Bounds on the width of the lowest band of a planar rotor in the potential −10 cos φ + 6 cos 3φ

A planar rotor has H = (n − g)² + V in units of its rotational constant, with V = −10 cos φ + 6 cos 3φ and n = −i d/dφ on functions of period 2π. A flux of g quanta threads its ring. V has local minima of −11.6 at φ ≈ ±0.897; a local minimum of 4.00 at φ = π; a local maximum of −4.00 at φ = 0; local maxima of 11.6 at φ ≈ ±2.24. Bound the width of the lowest band, Δ, which is the ground energy at g = ½ minus that at g = 0.

Bounds, including derived ones, are rounded outwards (lower ones down, upper ones up). The relative width of Δ's interval comes from the printed numbers.

Gauging g away makes ψ periodic at g = 0 and antiperiodic at g = ½. Let E₀ be the lowest periodic level, and E₊ and E₋ the lowest even and odd antiperiodic ones, so that Δ = min(E₊, E₋) − E₀. In z = cos φ, V = 24z³ − 28z. Each of these states has the sign of a known function G, so μₜ = ∫zᵗ Gψ dφ are moments of a positive measure (Handy and Bessis). Write (H − E)Gh = GR, with primes for d/dz. Then ∫GRψ = 0 for h = zᵗ is their recursion, and their Hankel minors are nonnegative.
For E₀, with G = 1 and μ₀ = 1:
  R = (z² − 1)h″ + zh′ + (24z³ − 28z − E)h
  24μₜ₊₃ − 28μₜ₊₁ + [t² − E]μₜ − t(t − 1)μₜ₋₂ = 0
  μ₃ = (E + 28μ₁)/24
  μ₄ = (−μ₁ + Eμ₁ + 28μ₂)/24
  μ₅ = (12 + 7E + 196μ₁ − 24μ₂ + 6Eμ₂)/144
  μ₂μ₄ − μ₃² = (−E² − 56Eμ₁ − 784μ₁² − 24μ₁μ₂ + 24Eμ₁μ₂ + 672μ₂²)/576 ≥ 0
For E₊, with G = cos(φ/2) and μ₀ = 1:
  R = (z² − 1)h″ + (2z − 1)h′ + (24z³ − 28z + 0.25 − E)h
  24μₜ₊₃ − 28μₜ₊₁ + [0.25(2t + 1)² − E]μₜ − tμₜ₋₁ − t(t − 1)μₜ₋₂ = 0
  μ₃ = (−1 + 4E + 112μ₁)/96
  μ₄ = (4 − 9μ₁ + 4Eμ₁ + 112μ₂)/96
  μ₅ = (41 + 28E + 832μ₁ − 150μ₂ + 24Eμ₂)/576
  μ₂μ₄ − μ₃² = (−1 + 8E − 16E² + 224μ₁ − 896Eμ₁ + 384μ₂ − 12544μ₁² − 864μ₁μ₂ + 384Eμ₁μ₂ + 10752μ₂²)/9216 ≥ 0
For E₋, with G = sin(φ/2) and μ₀ = 1:
  R = (z² − 1)h″ + (2z + 1)h′ + (24z³ − 28z + 0.25 − E)h
  24μₜ₊₃ − 28μₜ₊₁ + [0.25(2t + 1)² − E]μₜ + tμₜ₋₁ − t(t − 1)μₜ₋₂ = 0
  μ₃ = (−1 + 4E + 112μ₁)/96
  μ₄ = (−4 − 9μ₁ + 4Eμ₁ + 112μ₂)/96
  μ₅ = (41 + 28E + 736μ₁ − 150μ₂ + 24Eμ₂)/576
  μ₂μ₄ − μ₃² = (−1 + 8E − 16E² + 224μ₁ − 896Eμ₁ − 384μ₂ − 12544μ₁² − 864μ₁μ₂ + 384Eμ₁μ₂ + 10752μ₂²)/9216 ≥ 0

An h with R > 0 contradicts this, and so excludes E. For G = 1 and E = −6.8,
  h = −z⁵ + 40z⁴ + 10z³ − 30z² − 32z − 6.3
  h′ = −5z⁴ + 160z³ + 30z² − 60z − 32
  h″ = −20z³ + 480z² + 60z − 60
  R = −24z⁸ + 960z⁷ + 268z⁶ − 1871.8z⁵ − 136z⁴ + 866.8z³ + 92z² − 133.2z + 17.16
R is positive for −1 < z < 1, with minimum 0.28 at z ≈ 0.212. Here h changes sign at z ≈ −0.260. Kept only where h < 0, so that hR < 0, the test function is a trial state of energy below E, so E₀ < −6.8.
For G = cos(φ/2) and E = −8.6,
  h = −z³ + 0.6z² + 0.4z + 0.3
  h′ = −3z² + 1.2z + 0.4
  h″ = −6z + 1.2
  R = −24z⁶ + 14.4z⁵ + 37.6z⁴ − 30.45z³ + 0.71z² + 0.74z + 1.055
R is positive for −1 < z < 1, with minimum 0.041 at z ≈ 0.629. As h > 0 too, the local energy E + R/h exceeds E, and E₊ > −8.6 (Barta).
The table has the best bounds found as more moments are used, each with an exactly checked h. Diagonalization guides the search for E.

moments up to | E₀ | E₊ | E₋ | Δ | seconds
z⁴ | [−11.3, 9.5] | [−11.3, −2.9] | [−10.1, 11.5] | ≤ 8.4 | 0.08
z⁶ | [−8.6, −3.9] | [−8.4, −5.2] | [−8.3, −0.5] | ≤ 3.4 | 0.08
z⁸ | [−8.3, −7.0] | [−8.08, −7.23] | [−6.93, −6.35] | ≤ 1.07 | 0.08
z¹⁰ | [−7.648, −7.573] | [−7.652, −7.566] | [−6.66, −6.53] | ≤ 0.082 | 0.1
z¹² | [−7.621, −7.600] | [−7.6132, −7.6068] | [−6.599, −6.578] | ≤ 0.0142 | 0.1
z¹⁶ | [−7.610636, −7.610594] | [−7.610627, −7.610593] | [−6.58985, −6.58972] | ≤ 0.000043 | 0.2
z²⁰ | [−7.61061500, −7.61061460] | [−7.61061003, −7.61060977] | [−6.58978136, −6.58978124] | [0.00000457, 0.00000523] | 0.3
z²⁴ | [−7.61061480081, −7.61061479983] | [−7.61060989513, −7.61060989480] | [−6.58978130173, −6.58978130132] | [0.00000490470, 0.00000490601] | 0.4

The last interval for Δ has a width of 2.7×10⁻⁴ times its midpoint. At g = ½ the ground state is even about φ = 0 in this gauge, and the first excitation energy lies in [1.02082859307, 1.02082859381].

The same method gives Δ as the moment of inertia is scaled, with V and the unit of energy kept. The factors 2 and 3 were not tried, as diagonalization gives too small a Δ there.

factor | Δ
0.5 | [0.000470890, 0.000470927]
1 | [0.00000490470, 0.00000490601]